Critical couplings of the tail 1/r³ with interior 2/r − 1, from Birman–Schwinger traces

In the continuum in three dimensions, H = −∇² − g v(r) (ħ = 1, mass ½), with v(r) = 2/r − 1 for r < 1 and v(r) = 1/r³ beyond. Bound states with ℓ = 0 appear at couplings g₁ < g₂ < …. Bound the first two from the sums Tₙ = Σⱼ gⱼ⁻ⁿ, then repeat for ℓ = 1 and for ℓ = 2.

Bounds are rounded outwards (lower ones down, upper ones up). Percentages come from the printed numbers.

At zero energy and r < 1 the radial function is f, with f″ + 2f′/r = −g v f and f(0) = 1, and for r > 1 the decaying radial function is h/r, with h″ = −g v h and h(∞) = 1. They match when the Jost function D(g) = f h + (f′h − f h′), at r = 1, vanishes. In f = Σ(−g)ⁿfₙ and h = Σ(−g)ⁿhₙ, each order multiplies by v and then turns r^p into r^(p+2)/((p + 2)(p + 3)) inside, and r^(−p) into r^(2−p)/((p − 2)(p − 1)) outside. With D = Σ(−g)ⁿdₙ:

f₁ = r − r²/6 and h₁ = 1/(2r), so at r = 1, f₁ = 5/6, f₁′ = 2/3, h₁′ = −1/2
d₁ = 3/2 + 1 = 5/2 = 2.5
f₂ = r²/3 − r³/9 + r⁴/120 and h₂ = 1/(12r²), so at r = 1, f₂ = 83/360, f₂′ = 11/30, h₂′ = −1/6
d₂ = 43/72 + 7/6 + 1/4 = 145/72 ≈ 2.013889
f₃ = r³/18 − r⁴/36 + 23r⁵/5400 − r⁶/5040 and h₃ = 1/(144r³), so at r = 1, f₃ = 2407/75600, f₃′ = 143/1890, h₃′ = −1/48
d₃ = 43/400 + 149/360 + 19/72 + 1/36 = 2927/3600 ≈ 0.8130556
d₄ = 503821/2540160, d₅ = 1485157/45722880, d₆ ≈ 0.003822639

Decimals are shown rounded, and later steps use unrounded values. D is the determinant Π(1 − g/gⱼ) of a positive kernel, so T₁ = d₁, T₂ = d₁T₁ − 2d₂, and so on by Newton's identities:

T₂ = 25/4 − 145/36 = 20/9 ≈ 2.222222
T₃ = 50/9 − 725/144 + 2927/1200 = 74/25 = 2.96
T₄ = 37/5 − 725/162 + 2927/1440 − 503821/635040 = 1322141/317520 ≈ 4.163961
T₅ ≈ 5.922135, T₆ ≈ 8.443735

Positivity means Tₙ^(−1/n) < g₁ < Tₙ₋₁/Tₙ. By Bonferroni's inequalities, the first zero of D cut off at order n is a lower bound for odd n and an upper one for even n. A validated node count gives 0.7008041 < g₁ < 0.7008042, and brackets give each printed bound's relative error, from the middle of that interval.

n | Tₙ^(−1/n) | Tₙ₋₁/Tₙ | zero at order n
1 | 0.400 (43%) | none | 0.400 (43%)
2 | 0.670 (4.4%) | 1.125 (61%) | none
3 | 0.6964 (0.63%) | 0.751 (7.2%) | 0.652 (7.0%)
4 | 0.70004 (0.11%) | 0.711 (1.5%) | 0.7094 (1.2%)
5 | 0.70065 (0.022%) | 0.7032 (0.34%) | 0.70014 (0.095%)
6 | 0.700773 (0.0044%) | 0.70137 (0.081%) | 0.700847 (0.0061%)

Four traces also define a 2×2 Ritz problem, (T₁ − gT₂)(T₃ − gT₄) = (T₂ − gT₃)², or g² − 7.794459g + 5.007102 = 0. Its roots G₁ ≈ 0.70642 and G₂ ≈ 7.0880 give g₁ ≤ 0.7065, 1.8 times closer than T₃/T₄, and g₂ ≤ 7.09. Taking G₂⁻⁴ ≈ 0.000396 out of T₄ raises that trace's bound from 0.700040 to g₁ ≥ 0.700057, which removes 2.2% of its error. Taking G₁⁻² ≈ 2.0039 out of T₂ gives g₂ ≥ 2.14, which is 23% below the node count's g₂ ≈ 2.7745.

For ℓ = 1, the divisors are (p + 2)(p + 5) and (p − 2)(p + 1), and D = f h + (f′h − f h′)/3:
f₁ = r/2 − r²/10 and h₁ = 1/(4r), so at r = 1, f₁ = 2/5, f₁′ = 3/10, h₁′ = −1/4
d₁ = 1/2 + 1/3 = 5/6 ≈ 0.8333333
f₂ = r²/10 − 7r³/180 + r⁴/280 and h₂ = 1/(40r²), so at r = 1, f₂ = 163/2520, f₂′ = 41/420, h₂′ = −1/20
d₂ = 7/72 + 19/120 + 1/24 = 107/360 ≈ 0.2972222
f₃ = r³/90 − 2r⁴/315 + 29r⁵/25200 − r⁶/15120 and h₃ = 1/(720r³), so at r = 1, f₃ = 221/37800, f₃′ = 67/5040, h₃′ = −1/240
d₃ = 37/3600 + 449/15120 + 23/1200 + 1/360 = 4681/75600 ≈ 0.06191799
d₄ = 109453/12700800
T₂ = 25/36 − 107/180 = 1/10 = 0.1
T₃ = 1/12 − 107/432 + 4681/25200 = 809/37800 ≈ 0.02140212
T₄ = 809/45360 − 107/3600 + 4681/90720 − 109453/3175200 = 2773/529200 ≈ 0.005239985
Then g² − (3181230/94229)g + 11195100/94229 = 0, so 3.717 ≤ g₁ ≤ 4.00 and, from T₃, 5.60 ≤ g₂ ≤ 29.8.

For ℓ = 2, the divisors are (p + 2)(p + 7) and (p − 2)(p + 3), and D = f h + (f′h − f h′)/5:
f₁ = r/3 − r²/14 and h₁ = 1/(6r), so at r = 1, f₁ = 11/42, f₁′ = 4/21, h₁′ = −1/6
d₁ = 3/10 + 1/5 = 1/2 = 0.5
f₂ = r²/21 − 5r³/252 + r⁴/504 and h₂ = 1/(84r²), so at r = 1, f₂ = 5/168, f₂′ = 11/252, h₂′ = −1/42
d₂ = 97/2520 + 37/630 + 1/60 = 41/360 ≈ 0.1138889
f₃ = r³/252 − 11r⁴/4536 + r⁵/2100 − r⁶/33264 and h₃ = 1/(2016r³), so at r = 1, f₃ = 709/356400, f₃′ = 157/35640, h₃′ = −1/672
d₃ = 31/10800 + 1/135 + 17/3528 + 1/1260 = 2803/176400 ≈ 0.01589002
d₄ = 9769/6350400
T₂ = 1/4 − 41/180 = 1/45 ≈ 0.02222222
T₃ = 1/90 − 41/720 + 2803/58800 = 9/4900 ≈ 0.001836735
T₄ = 9/9800 − 41/16200 + 2803/352800 − 9769/1587600 = 569/3175200 ≈ 0.0001792013
Then g² − (3415545/42614)g + 14861700/21307 = 0, so 8.64 ≤ g₁ ≤ 9.94 and, from T₃, 10.6 ≤ g₂ ≤ 70.3.

In these two cases node counts give g₁ ≈ 3.7726 and 8.9654, and g₂ ≈ 7.9417 and 15.329, so g₂/g₁ goes from 3.96 to 2.11 and 1.71. Bargmann's 1/T₁ now falls short of g₁ by 68% and 78%, and T₂^(−1/2) by 16% and 25%. Since 7.09 < 8.64, the second ℓ = 0 level binds before the first ℓ = 2 level.